Lattice gas on the 1/5-depleted square lattice, with V₁, V₁′, V₂, V₂′ and V₃′

The infinite 1/5-depleted square lattice consists of the integer points (x, y) with x + 2y not divisible by 5, with metric R² = x² + y². Each site has an occupation n = 0 or 1, and H = Σ V nᵢnⱼ, counting each pair once, with couplings labelled by symmetry class.

class | R² | example | pairs per site
1 | 1 | (1,0) to (2,0) | 1
1′ | 1 | (0,1) to (1,1) | 1/2
2 | 2 | (1,0) to (0,1), ends share no class-1 neighbours | 1
2′ | 2 | (1,0) to (2,1), ends share 2 class-1 neighbours | 1/2
3′ | 4 | (−1,0) to (1,0), no site at its midpoint | 1/2

Bound the least energy per site E₀ at each density θ from 0 to 1/2, for (V₁, V₁′, V₂, V₂′, V₃′) = (6, 6, 1, 3, 4), (5, 4, 1, 2, 1), (3, 3, 2, 1, 1) and (10, 2, 3, 6, 3).

With spatial averages θ = ⟨n⟩ and P = ⟨nᵢnⱼ⟩, the energy per site is E = V₁P₁ + (1/2)V₁′P₁′ + V₂P₂ + (1/2)V₂′P₂′ + (1/2)V₃′P₃′. An inequality that holds in every state of a small cluster can be averaged over all the cluster's symmetry images. That makes it a linear constraint on these moments in any configuration, periodic or not. Below, a, b, c, … are the values on a cluster's sites, in order, and brackets give the classes of their pairs. Coexisting domains of two structures attain the chord between their points (θ, E). Kanamori's method proves a chord to be E₀ by writing E minus the chord as a sum of nonnegative terms.

For (6, 6, 1, 3, 4), E = 6P₁ + 3P₁′ + P₂ + (3/2)P₂′ + 2P₃′. A search of periodic cells suggests these structures, with moments (θ, P₁, P₁′, P₂, P₂′, P₃′):
I: the empty lattice; (0, 0, 0, 0, 0, 0); E = 0
II: particles only where 2x − y ≡ 2 mod 5 (4-site cell); (1/4, 0, 0, 0, 0, 0); E = 0
III: particles only where 2x − y ≡ 1, 4, 8 mod 10 (8-site cell); (3/8, 0, 0, 1/8, 1/4, 0); E = 1/2
IV: particles only at (0,−2), (2,−2), (−1,−1), (3,−1), (−2,0), (1,0), (4,0), (−3,1), (0,1), (2,1), (−1,2), (3,2), (0,3), (2,3), (1,4), (0,6), with periods (5,5), (5,−5) (40-site cell); (2/5, 0, 0, 1/5, 3/10, 0); E = 13/20
V: particles only where 2x − y ≡ 1, 2 mod 5 (4-site cell); (1/2, 1/4, 0, 1/4, 0, 0); E = 7/4

Chord I–II is exact, as E = 6P₁ + 3P₁′ + P₂ + (3/2)P₂′ + 2P₃′ ≥ 0.
On the square a (0,−1), b (−1,0), c (1,0), d (0,1) [ab, ac, bd, cd in class 2; ad, bc in 3′], the integer N = a+b+c+d has ⟨N⟩ = 4θ and ⟨N²⟩ = 4θ + 8P₂ + 4P₃′, so (N−1)(N−2) ≥ 0 gives L₁ = 1 − 4θ + 4P₂ + 2P₃′ ≥ 0.
On the square a (1,0), b (2,0), c (1,1), d (2,1) [ab, ac, bd, cd in 1; ad, bc in 2′], N = a+b+c+d has ⟨N⟩ = 4θ and ⟨N²⟩ = 4θ + 8P₁ + 4P₂′, so (N−1)(N−2) ≥ 0 gives L₂ = 1 − 4θ + 4P₁ + 2P₂′ ≥ 0.
Chord II–III is exact, as E − (4θ − 1) = (1/4)L₁ + (3/4)L₂ + 3P₁ + 3P₁′ + (3/2)P₃′ ≥ 0.
On (1,0), (0,1), (1,1) [ac in 1; bc in 1′; ab in 2], (a+b+c−1)(a+b+c−2) ≥ 0 gives L₃ = 1 − 3θ + P₁ + P₁′ + P₂ ≥ 0.
Chord III–IV is exact, as E − (6θ − 7/4) = (3/4)L₂ + L₃ + 2P₁ + 2P₁′ + 2P₃′ ≥ 0.
On (−1,0), (1,0), (0,1) [ac, bc in 2; ab in 3′], (a+b−c)(a+b−c−1) ≥ 0 gives L₄ = θ − 2P₂ + P₃′ ≥ 0.
Chord IV–V is exact, as E − (11θ − 15/4) = (3/4)L₂ + 3L₃ + L₄ + P₃′ ≥ 0.

So at chemical potential μ the ground state has θ = 1/4 for 0 < μ < 4, θ = 3/8 for 4 < μ < 6 and θ = 2/5 for 6 < μ < 11. A linear program at fixed θ also bounds E₀, starting from the range that the one-site moment leaves each term alone (Fréchet's inequalities). The table gives its bound at the θ of II, III, IV and V as larger clusters are admitted, and the worst gap there, relative to the 13/8 by which V beats a random arrangement with the same θ, which has E = 27/8.

θ | 1/4 | 3/8 | 2/5 | 1/2 | gap
each term alone (Fréchet) | 0 | 0 | 0 | 0 | 108%
plus L on ≤ 3 sites | 0 | 1/8 | 1/5 | 1 | 46%
plus L on ≤ 4 sites | 0 | 1/2 | 13/20 | 7/4 | 0

For (5, 4, 1, 2, 1), E = 5P₁ + 2P₁′ + P₂ + P₂′ + (1/2)P₃′. The candidates are:
I: θ = 0, E = 0
II: θ = 1/4, E = 0
III: θ = 3/8, E = 3/8
IV: θ = 2/5, E = 1/2
VI: particles only where x + y ≡ 0 mod 2 (8-site cell); (1/2, 0, 0, 1/2, 1/2, 1/2); E = 5/4

Chord I–II is exact, as E = 5P₁ + 2P₁′ + P₂ + P₂′ + (1/2)P₃′ ≥ 0.
Chord II–III is exact, as E − (3θ − 3/4) = (1/4)L₁ + (1/2)L₂ + 3P₁ + 2P₁′ ≥ 0.
Chord III–IV is exact, as E − (5θ − 3/2) = (1/2)L₂ + L₃ + 2P₁ + P₁′ + (1/2)P₃′ ≥ 0.
Chord IV–VI is exact, as E − ((15/2)θ − 5/2) = (1/2)L₂ + 2L₃ + (1/2)L₄ + P₁ ≥ 0.
So θ = 1/4 for 0 < μ < 3, θ = 3/8 for 3 < μ < 5 and θ = 2/5 for 5 < μ < 15/2. At θ = 1/2 the linear program's bound, with Fréchet's inequalities always kept, drops from 5/4 to 3/4 without L₂, 3/4 without L₃ and 1 without L₄. No other single L matters there.

For (3, 3, 2, 1, 1), E = 3P₁ + (3/2)P₁′ + 2P₂ + (1/2)P₂′ + (1/2)P₃′. The candidates are:
I: θ = 0, E = 0
II: θ = 1/4, E = 0
VII: particles only where 2x − y ≡ 1, 4, 8, 12 mod 15 (12-site cell); (1/3, 0, 0, 0, 1/6, 1/6); E = 1/6
III: θ = 3/8, E = 3/8
VIII: particles only where 2x − y ≡ 1, 4, 7, 8 mod 10 (8-site cell); (1/2, 0, 1/4, 1/4, 1/2, 0); E = 9/8

Chord I–II is exact, as E = 3P₁ + (3/2)P₁′ + 2P₂ + (1/2)P₂′ + (1/2)P₃′ ≥ 0.
Chord II–VII is exact, as E − (2θ − 1/2) = (1/4)L₁ + (1/4)L₂ + 2P₁ + (3/2)P₁′ + P₂ ≥ 0.
Chord VII–III is exact, as E − (5θ − 3/2) = (1/4)L₁ + (1/4)L₂ + L₃ + P₁ + (1/2)P₁′ ≥ 0.
Chord III–VIII is exact, as E − (6θ − 15/8) = (1/8)L₁ + (1/4)L₂ + (3/2)L₃ + (1/2)P₁ + (1/4)P₃′ ≥ 0.
So θ = 1/4 for 0 < μ < 2, θ = 1/3 for 2 < μ < 5 and θ = 3/8 for 5 < μ < 6. At θ = 1/2 the linear program's bound drops from 9/8 to 1 without L₁, 7/8 without L₂ and 1/2 without L₃. No other single L matters there.

For (10, 2, 3, 6, 3), E = 10P₁ + P₁′ + 3P₂ + 3P₂′ + (3/2)P₃′. The candidates are:
I: θ = 0, E = 0
II: θ = 1/4, E = 0
III: θ = 3/8, E = 9/8
VIII: θ = 1/2, E = 5/2

Chord I–II is exact, as E = 10P₁ + P₁′ + 3P₂ + 3P₂′ + (3/2)P₃′ ≥ 0.
Chord II–III is exact, as E − (9θ − 9/4) = (3/4)L₁ + (3/2)L₂ + 4P₁ + P₁′ ≥ 0.
Chord III–VIII is exact, as E − (11θ − 3) = (1/2)L₁ + (3/2)L₂ + L₃ + 3P₁ + (1/2)P₃′ ≥ 0.
So θ = 1/4 for 0 < μ < 9 and θ = 3/8 for 9 < μ < 11. At θ = 1/2 the linear program's bound drops from 5/2 to 2 without L₁, 1 without L₂ and 9/4 without L₃. No other single L matters there.

The searches whose results were kept took 0.02 s, with candidate clusters and inequalities already listed.